Cutting coumarin into fragments: lower bounds in the Hubbard model

The molecule is C₉H₆O₂, with the SMILES O=C1C=CC2=CC=CC=C2O1. Its 11 heavy atoms, numbered in that order, have one π orbital each, and the 12 bonds are 1–2–…–11, 2–11 and 5–10. The Hamiltonian is H = −t Σ hᵢⱼ + Σ εᵢnᵢ + U Σ nᵢ↑nᵢ↓, where hᵢⱼ = Σσ (c†ᵢσ cⱼσ + h.c.) hops along a bond. Here t = 1 and U = 4, so energies are in units of t. The site energy εᵢ is −1 on oxygen 1, −4 on oxygen 11, and 0 elsewhere.

We bound E₀, the lowest energy of this finite lattice model with 12 π electrons, using interacting pieces of at most six atoms.

Bounds are rounded outwards (lower ones down, upper ones up). Gaps and percentages come from the printed numbers.

From above, the best determinant found, which breaks spin symmetry with |n↑ − n↓| up to 0.82, gives −10.200 and a Lanczos vector of spin 0 over 213,444 determinants gives E₀ ≤ −11.490, with a hopping energy of −11.2. For a lower bound, put xᵢ = nᵢ − 1 and qᵢ = xᵢ²/2. Since Σxᵢ = 1, the on-site terms equal 4Σqᵢ − x₁ − 4x₁₁ − 3, and any multiple μ(Σxᵢ − 1) can be subtracted. If H is cut into pieces, E₀ is at least the sum of their lowest eigenvalues, each taken over all electron numbers N and spins S (Anderson's bound).

Start with the stars (an atom and its neighbours). A piece that lies inside a larger one is dropped. Each term is shared equally among those of the 10 pieces that contain it. Here μ = 0, which leaves a constant of −3. Like pieces share a row.

piece | how many | N, S | energy ≥
−h₁₂ − (1/2)(h₂₃ + h₂,₁₁) + 4q₁ + (4/3)(q₂ + q₃ + q₁₁) − x₁ − (4/3)x₁₁ | 1 | 5, 1/2 | −2.116
−(1/2)(h₂₃ + h₃₄) + (4/3)(q₂ + q₃ + q₄) | 3 | 3, 1/2 | −0.794
−(1/2)(h₂,₁₁ + h₁₀,₁₁) + (4/3)(q₂ + q₁₁) + q₁₀ − (4/3)x₁₁ | 1 | 4, 0 | −1.106
−(1/2)(h₃₄ + h₄₅) + (4/3)(q₃ + q₄) + q₅ | 3 | 3, 1/2 | −0.825
−(1/2)(h₄₅ + h₅₆ + h₅,₁₀) + (4/3)(q₄ + q₆) + q₅ + q₁₀ | 1 | 4, 1 | −1.116
−(1/2)(h₅,₁₀ + h₉,₁₀ + h₁₀,₁₁) + q₅ + q₁₀ + (4/3)(q₉ + q₁₁) − (4/3)x₁₁ | 1 | 5, 1/2 | −1.710

So E₀ ≥ −3 − 2.116 − 3×0.794 − 1.106 − 3×0.825 − 1.116 − 1.710 = −13.905. The pieces' ground states disagree: ⟨h₂₃⟩ is 0.69 in {1, 2, 3, 11} but 1.22 in {2, 3, 4} (the trial state has 0.70), and ⟨q₃⟩ is 0.044 in {1, 2, 3, 11} but 0.143 in {2, 3, 4} (the trial state has 0.102). Moving a little of a term to the piece where it contributes the higher energy raises the sum.

The next table tunes the shares, then adds a free-electron piece that spans the whole graph (its minimum is −Σ|one-electron levels|), and then lets overlapping pieces trade terms Sᵢ·Sⱼ, xᵢxⱼ and longer hops that cancel in the sum. Each entry has its own tuned μ. A linking piece is a bond that those rings miss, with its neighbours if that makes at most six.

pieces | how many | atoms in each | equal | tuned | free piece | trades | gap/hopping energy | seconds
bonds | 12 | 2 | −18.832 | −18.647 | −15.888 | −15.888 | 39% | 2.8
stars | 10 | 3–4 | −13.898 | −12.796 | −12.775 | −12.625 | 10% | 5.4
connected triples | 16 | 3 | −14.731 | −13.514 | −13.382 | −13.287 | 16% | 7.7
hexagons with linking pieces | 3 | 4–6 | −12.637 | −12.227 | −12.227 | −12.195 | 6.3% | 10
connected sets of four | 23 | 4 | −14.252 | −12.564 | −12.564 | −12.166 | 6.0% | 32
bonds with all their neighbours | 11 | 4–6 | −13.563 | −12.286 | −12.286 | −11.985 | 4.4% | 24

For the bonds with all their neighbours, the three steps remove 62%, 0% and 15% of the equal shares' gap.

Here is a whole certificate on the hexagons with linking pieces, with the shares from the column “tuned” rounded. Here μ = 0.3, which leaves a constant of −2.7. A piece's slack is its mean in the trial state less its bound.

piece | copies | N, S | energy ≥ | slack
−h₁₂ − 0.6h₂₃ − 0.4h₂,₁₁ + 4q₁ + 3.6q₂ + 0.1q₃ + 0.3q₁₁ − 1.3x₁ − 0.1(x₂ + x₁₁) | 1 | 4, 1 | −1.305 | 0.090
−0.4(h₂₃ + h₅,₁₀) − 0.6h₂,₁₁ − (h₃₄ + h₄₅ + h₁₀,₁₁) + 0.4q₂ + 3.9q₃ + 4q₄ + 1.9q₅ + 1.4q₁₀ + 3.7q₁₁ − 0.2(x₂ + x₁₀) − 0.3(x₃ + x₄) − 0.1x₅ − 4.2x₁₁ | 1 | 7, 1/2 | −4.580 | 0.413
−(h₅₆ + h₆₇ + h₇₈ + h₈₉ + h₉,₁₀) − 0.6h₅,₁₀ + 2.1q₅ + 4(q₆ + q₇ + q₈ + q₉) + 2.6q₁₀ − 0.2x₅ − 0.3(x₆ + x₇ + x₈ + x₉) − 0.1x₁₀ | 1 | 6, 0 | −3.683 | 0.274

So E₀ ≥ −2.7 − 1.305 − 4.580 − 3.683 = −12.268. The slacks add up to 0.777, which is this certificate's gap up to rounding, and 53% of that lies in the piece on {2, 3, 4, 5, 10, 11}. The best entry in the table of all the cuts gives −11.985 ≤ E₀ ≤ −11.490.